Certified bond orders and spin correlations of a square in the Hubbard model

The four sites have one orbital each, and the four bonds are 1–2–3–4 and 1–4. The Hamiltonian is H = −t Σ hᵢⱼ + U Σ nᵢ↑nᵢ↓, where hᵢⱼ = Σσ (c†ᵢσ cⱼσ + h.c.) hops along a bond. Here t = 1 and U = 6, so energies are in units of t.

Consider the lowest state of this finite lattice model with three electrons and total spin S = Sᶻ = 1/2, or the equal mixture if there are several. We bound its expectation values of four local operators X, such as h₁₂, n₁↑n₁↓ and S₁·S₂. A bond's order is ⟨hᵢⱼ⟩/2.

Bounds are rounded outwards (lower ones down, upper ones up, after a tiny safety margin that can shift even round values). Ratios and percentages come from the printed numbers.

The one-electron levels are ±2 and 0 (twice), so three free electrons leave an open shell, with one in the two orbitals at 0. A numerical eigenvector of spin 1/2 over 24 determinants shows that the lowest doublet has ⟨H⟩ ≤ −2.4876, against −2.0217 for the best determinant found, a correlation energy of 0.4659. So that doublet's ⟨X⟩ lies between the least and greatest values over all moments that obey its ceiling on ⟨H⟩, make ⟨A†B⟩ a positive semidefinite matrix, and have ⟨A†Z⟩ = 0 for Z = Σnᵢ − 3 and the total Sᶻ − 1/2 and S⁺. Operators that lead to an impossible sector are set to annihilate the state. They are also invariant under the eight permutations of the sites that preserve H. A and B run over 1, cᵢσ, nᵢ, nᵢ↑nᵢ↓, cᵢ↑cᵢ↓ and the spins Sᵢ and the families below, together with adjoints, spin-rotated images and i ↔ j.

level | added | moments | ⟨H⟩ ≥ | room under the ceiling | room/correlation energy | seconds for all X
1 | nᵢ↓cᵢ↑ on the 4 sites | 31 | −3.0928 | 0.6052 | 130% | 0.5
2 | Sᶻᵢcⱼ↑ + S⁻ᵢcⱼ↓ on the 4 bonds; Sᶻᵢcₖ↑ + S⁻ᵢcₖ↓ on the 2 pairs i, k two bonds apart | 59 | −2.6214 | 0.1338 | 29% | 0.7
3 | three-site density matrices, ρ ⪰ 0 on the 4 connected triples; S⁺ᵢcⱼ↓ on the 4 bonds; c†ᵢσ cⱼσ′ and cᵢσ cⱼσ′ on the 4 bonds | 145 | −2.4878 | 0.0002 | 0.043% | 3.1
4 | stationarity conditions, ⟨[H, A†B]⟩ = 0, true of any eigenstate, for A and B of the form cᵢ↑ or nᵢ↓cᵢ↑ | 145 | −2.4878 | 0.0002 | 0.043% | 2.4

Each end of each interval on ⟨X⟩ has its own verified certificate.

X | level 1 | level 2 | level 3 | level 4 | symmetry-averaged trial state
h₁₂ | [0.62, 0.96] | [0.66, 0.89] | [0.7709, 0.7778] | [0.7741, 0.7745] | 0.7743
n₁↑n₁↓ | [−0.001, 0.057] | [0.007, 0.045] | [0.0248, 0.0260] | [0.0253, 0.0255] | 0.0254
S₁·S₂ | [−0.41, 0.02] | [−0.212, −0.085] | [−0.1430, −0.1405] | [−0.1419, −0.1417] | −0.1418
S₁·S₃ | [−0.41, 0.44] | [−0.18, 0.08] | [−0.0558, −0.0508] | [−0.0535, −0.0532] | −0.0533

A worse trial state raises the ceiling. At level 3 the interval for h₁₂ then grows like this:

ceiling raised by | room | interval | width/√room
0 | 0.0002 | [0.7709, 0.7778] | 0.49
0.0002 | 0.0004 | [0.7685, 0.7802] | 0.58
0.0006 | 0.0008 | [0.7654, 0.7832] | 0.63
0.003 | 0.0032 | [0.7555, 0.7926] | 0.66

From the first row to the third, the width goes as the room to the power 0.68.